An organic radical with 25 nuclei, in a field

An electron spin 1/2 has H = 90 Sᶻ + Σ A S·I (model values, MHz) with 1 × ¹⁴N (I = 1, A = 30), 3 × ¹H (I = 1/2, A = 15), 4 × ¹⁹F (I = 1/2, A = 5), 4 × ²H (I = 1, A = 4), 9 × ²H (I = 1, A = 1) and 4 × ¹H (I = 1/2, A = −2). Bound the lowest energy E at M = Sᶻ + Σ Iᶻ = −14, 0 and 14.

Bounds are rounded outwards (lower ones down, upper ones up), and the pieces' minima and the coefficients in Hψ/ψ are rounded down. Gains and percentages come from the printed bounds.

A star of bonds has no sign problem, so by Perron–Frobenius each group's total spin K is maximal in the lowest state, K = (1, 3/2, 2, 4, 9, 2). Give each a piece A S·K + βSᶻ − μm, with m = Sᶻ + Kᶻ. These sum to H − μM if Σβ = 90 + 5μ, and then E ≥ μM + the sum of their minima. Their lower Breit–Rabi levels are −A/4 − μm − ½√(A²(K+½)² + 2Aβm + β²), or AK/2 ± β/2 − μm in the stretched states m = ±(K+½). With μ = 0, β = (52, 26, 8, 4, 0, 0) gives E ≥ −47.152 − 28.020 − 10.473 − 11.631 − 5.000 − 2.000 = −104.276 at every M.

Barta's bound is E ≥ min Hψ/ψ for any ψ > 0, with the off-diagonal elements made negative. View a group as 2K qubits with n up, and take ψ = Π zⁿ. To the diagonal energy, flip-flops add −Σ|A|z(2K − n)/2 with the electron up, and −Σ|A|n/(2z) with it down.

M = −14. The basis state Sᶻ = −1/2, Kᶻ = (1, 3/2, −1, −4, −9, −2) gives E ≤ −(90 + 30×1 + 15×3/2 − 5×1 − 4×4 − 1×9 + 2×2)/2 = −58.25. With μ = −3 the minima are:
  A = 30, β = 19.7, at m = 1/2: −7.5 + 1.5 − ½√(45² + 591 + 19.7²) ≥ −33.405
  A = 15, β = 14.5, at m = 0: −3.75 − ½√(30² + 14.5²) ≥ −20.411
  A = 5, β = 15.7, at m = −3/2: −1.25 − 4.5 − ½√(12.5² − 235.5 + 15.7²) ≥ −12.217
  A = 4, β = 23.3, at m = −7/2: −1 − 10.5 − ½√(18² − 652.4 + 23.3²) ≥ −18.823
  A = 1, β = 7.8, at m = −19/2 (stretched): 4.5 − 3.9 − 28.5 ≥ −27.900
  A = −2, β = −6, at m = −5/2 (stretched): −2 + 3 − 7.5 ≥ −6.500
So E ≥ −33.405 − 20.411 − 12.217 − 18.823 − 27.900 − 6.500 + 42 = −77.256. With z = (1.6, 1.6, 0.54, 0.39, 0.076, 1), Hψ/ψ is at least:
  electron up, Σn = 5: −97.074 + 39n₁ + 19.5n₂ + 3.85n₃ + 2.78n₄ + 0.538n₅, least at (0, 0, 0, 0, 1, 4): −96.536
  electron down, Σn = 6: −3.25 − 24.375n₁ − 12.188n₂ − 7.13n₃ − 7.129n₄ − 7.079n₅, least at (2, 3, 1, 0, 0, 0): −95.694
So E ≥ −96.536 by Barta. Diagonalizing 596 states certifies [−65.34, −65.33], with ⟨Kᶻ⟩ ≈ (0.86, 1.24, −1.25, −3.47, −8.98, −1.99).

M = 0. The basis state Sᶻ = −1/2, Kᶻ = (1, 3/2, 2, 4, −6, −2) gives E ≤ −(90 + 30×1 + 15×3/2 + 5×2 + 4×4 − 1×6 + 2×2)/2 = −83.25. With μ = −0.6 the minima are:
  A = 30, β = 41, at m = 1/2: −7.5 + 0.3 − ½√(45² + 1230 + 41²) ≥ −42.329
  A = 15, β = 19, at m = 1: −3.75 + 0.6 − ½√(30² + 570 + 19²) ≥ −24.546
  A = 5, β = 6, at m = 3/2: −1.25 + 0.9 − ½√(12.5² + 90 + 6²) ≥ −8.751
  A = 4, β = 7, at m = 7/2: −1 + 2.1 − ½√(18² + 196 + 7²) ≥ −10.827
  A = 1, β = 16, at m = −11/2: −0.25 − 3.3 − ½√(9.5² − 176 + 16²) ≥ −10.074
  A = −2, β = −2, at m = −5/2 (stretched): −2 + 1 − 1.5 ≥ −2.500
So E ≥ −42.329 − 24.546 − 8.751 − 10.827 − 10.074 − 2.500 = −99.027. With z = (1.7, 1.7, 1.7, 1.7, 1.7, 1), Hψ/ψ is at least:
  electron up, Σn = 19: −149.5 + 40.5n₁ + 20.25n₂ + 6.75n₃ + 5.4n₄ + 1.35n₅, least at (0, 0, 0, 0, 15, 4): −129.25
  electron down, Σn = 20: −3.25 − 23.824n₁ − 11.912n₂ − 3.971n₃ − 3.177n₄ − 0.795n₅, least at (2, 3, 4, 8, 3, 0): −130.319
So E ≥ −130.319 by Barta. Diagonalizing 5386 states certifies [−87.6979, −87.6978], with ⟨Kᶻ⟩ ≈ (0.98, 1.48, 1.98, 3.96, −5.94, −1.99).

M = 14. The basis state Sᶻ = −1/2, Kᶻ = (1, 3/2, 2, 4, 8, −2) gives E ≤ −(90 + 30×1 + 15×3/2 + 5×2 + 4×4 + 1×8 + 2×2)/2 = −90.25. With μ = 0 the minima are:
  A = 30, β = 52, at m = 1/2: −7.5 − ½√(45² + 1560 + 52²) ≥ −47.152
  A = 15, β = 26, at m = 1: −3.75 − ½√(30² + 780 + 26²) ≥ −28.020
  A = 5, β = 8, at m = 3/2: −1.25 − ½√(12.5² + 120 + 8²) ≥ −10.473
  A = 4, β = 4, at m = 7/2: −1 − ½√(18² + 112 + 4²) ≥ −11.631
  A = 1, β = 0, at m = −17/2: −0.25 − ½√(9.5² + 0²) ≥ −5.000
  A = −2, β = 0, at m = −5/2 (stretched): −2 + 0 ≥ −2.000
So E ≥ −47.152 − 28.020 − 10.473 − 11.631 − 5.000 − 2.000 = −104.276. With z = (2.4, 2.4, 7.5, 9.6, 41, 1), Hψ/ψ is at least:
  electron up, Σn = 33: −724.35 + 51n₁ + 25.5n₂ + 21.25n₃ + 21.2n₄ + 21n₅, least at (0, 0, 3, 8, 18, 4): −113
  electron down, Σn = 34: −3.25 − 21.25n₁ − 10.625n₂ − 2.834n₃ − 2.209n₄ − 0.513n₅, least at (2, 3, 4, 8, 17, 0): −115.354
So E ≥ −115.354 by Barta. Diagonalizing 596 states certifies [−94.2548, −94.2547], with ⟨Kᶻ⟩ ≈ (0.98, 1.49, 2.00, 3.99, 8.01, −2.00).

Each bound's distance from the upper end of E's enclosure, relative to that end's gain below the basis state. The last two bounds optimize a log ψ that is quadratic in the n's:
M | gain | pieces | Barta | quadratic, lower | quadratic, upper
−14 | 7.08 | 168% | 441% | −66.88 (22%) | −65.21 (1.7%)
0 | 4.4478 | 255% | 958% | −89.57 (42%) | −87.6910 (0.15%)
14 | 4.0047 | 250% | 527% | −94.85 (15%) | −94.2540 (0.017%)